First hole band in a continuum model of twisted bilayer WSe₂ at 3.7°

Take a moiré period of 5.1 nm and a mass of 0.43 mₑ, rounded so that a wave p = (h, j), in reciprocal vectors 60° apart, costs 179|p|² = 179(h² + hj + j²) meV. Summing over g = (1, 0), (−1, 1), (0, −1), and with illustrative couplings, one valley's holes see −30 Σ cos(g·r + 50°) in layer 1 and −30 Σ cos(g·r − 50°) in layer 2. Tunnelling out of layer 2 multiplies by −9 Σ exp(iq·r), over q = (−1/3, −1/3), (2/3, −1/3), (−1/3, 2/3). Bloch vector k has p = k + G + K in layer 1 and k + G − K in layer 2, with K = (1/3, 1/3). G is any reciprocal vector. With bands E₁(k) ≤ E₂(k) ≤ …, bound the first one's width W and the gap Δ = min E₂ − max E₁, and test whether the band is topological.

Bounds not marked as approximate are rounded outwards (lower ones down, upper ones up), scaled squared distances up and margins down. Percentages and bounds on W and Δ come from the printed numbers.

The potential is at least −57.9 and the tunnelling at most 27 in norm, so H ≥ 179|p|² − 84.9. Using that on the waves beyond a cutoff, in the Schur complement, gives a lower matrix to set against Ritz's. At Γ and ±K, combine each wave with its turns by 120°, which takes (1, 0) to (−1, 1), and by 240°, weighted by 1, ωᵐ and ω²ᵐ, with ω = exp(2πi/3). H conserves this rotation index m, and the waves with |p|² ≤ 1/3 give these small matrices:

k | m | layer: diagonal entry | size of coupling | lowest level ≤ | with more waves
Γ | 0 | 1: 179/3 − 30 cos 50° ≈ 40.38; 2: 179/3 − 30 cos 50° ≈ 40.38 | 18 | 22.4 | [17.5, 17.6]
Γ | 1 | 1: 179/3 − 30 cos 170° ≈ 89.21; 2: 179/3 − 30 cos 170° ≈ 89.21 | 9 | 80.3 | [70.3, 70.4]
Γ | 2 | 1: 179/3 − 30 cos 290° ≈ 49.41; 2: 179/3 − 30 cos 290° ≈ 49.41 | 9 | 40.5 | [39.2, 39.3]
K | 0 | 1: 179/3 − 30 cos 50° ≈ 40.38; 2: 0 | 9√3 | −5.3 | [−12.5, −12.4]
K | 1 | 1: 179/3 − 30 cos 290° ≈ 49.41 | – | 49.5 | [46.5, 46.6]
K | 2 | 1: 179/3 − 30 cos 170° ≈ 89.21 | – | 89.3 | [80.2, 80.3]

Inversion with the layers swapped gives −K the levels of K, with the same m. In the whole zone |k| ≤ 1/√3, and one lower matrix serves for all levels below 43 if the omitted waves lie higher:

waves | omitted waves at least | upper − lower for E₁ and E₂ at the corners
24 | 179(√(13/3) − 1/√3)² − 84.9 ≈ 320 | up to about 0.49
42 | 179(√(19/3) − 1/√3)² − 84.9 ≈ 588 | up to about 0.0070

The symmetry k → −k, the rotations and a mirror with complex conjugation leave 1/12 of the zone, a triangle with corners Γ = (0, 0), M = (1/2, 0) and K = (1/3, 1/3). Cut it into cells, and let μ ≤ E₁ be the lower matrix's least eigenvalue. For any point c, μ − 179|k − c|² is concave in k, so its least value at the corners bounds the whole cell. With rounded entries, four triangles give E₁ ≥ −13.1:

corners | μ there | c | 179 × squared distance to c | least difference
Γ, M, (1/6, 1/6) | 17.5, −6.6, −1.5 | (0.38, 0) | 25.9, 2.6, 6.8 | −9.2
(1/6, 1/6), (1/3, 1/12), K | −1.5, −5.5, −12.5 | (0.33, 0.29) | 11.2, 7.6, 0.4 | −13.1
(1/3, 1/12), (5/12, 1/6), K | −5.5, −10.0, −12.5 | (0.33, 0.29) | 7.6, 2.2, 0.4 | −13.1
(1/3, 1/12), M, (5/12, 1/6) | −5.5, −6.6, −10.0 | (0.42, 0.16) | 3.6, 3.5, 0.1 | −10.1

From above, freeze each cell's lowest state at its centre. Its energy is convex in k, so the corners prove E₁ ≤ 23.9:

corners | frozen state's energy there
Γ, (1/4, 0), (1/12, 1/12) | 23.9, 5.2, 11.0
(1/12, 1/12), (1/4, 0), (1/6, 1/6) | 11.1, 4.4, −0.1
(1/6, 1/6), M, K | 0.1, −1.5, −10.3
(1/4, 0), M, (1/6, 1/6) | 3.6, −4.4, 1.7

E₂ is bounded from below like E₁, after adding to the lower matrix a large multiple of the projector on the centre's lowest state, which has rank one. Conversely, E₁ ≤ −12.402 at K, E₁ ≥ 17.542 at Γ and E₂ ≤ 17.675 at M, so Δ ≤ 0.133 and W ≥ 29.944. The slack is the distance to that, as a share of it. Now bisect the worst cell repeatedly, each half keeping its parent's bound if that is better. Here the corner values and distances aren't rounded.

triangles, at most | min E₁ ≥ | max E₁ ≤ | min E₂ ≥ | W ≤ | slack | time
4 | −12.8 | 23.9 | 14.2 | 36.7 | 23% | 0.1 s
16 | −12.408 | 17.546 | 17.639 | 29.954 | 0.033% | 0.5 s

So 29.944 ≤ W ≤ 29.954 and 0.093 ≤ Δ ≤ 0.133 meV. The band is isolated, with Δ/W ≥ 0.0031, and has m = 0, 0 and 0 at Γ, K and −K. Up to sign, their sum is the Chern number modulo 3, so that is a multiple of 3, perhaps zero.

As the bias (half of which is added to layer 1, and half taken from the last layer) varies from its 0 meV, these are the lowest state's m and the least margin by which it lies below the next:

bias | Γ | K | −K
0 | 0, by 21 | 0, by 54 | 0, by 54
5 | 0, by 21 | 0, by 58 | 0, by 50
15 | 0, by 20 | 0, by 66 | 0, by 43
40 | 0, by 16 | 0, by 88 | 0, by 28
80 | 0, by 13 | 0, by 124 | 0, by 17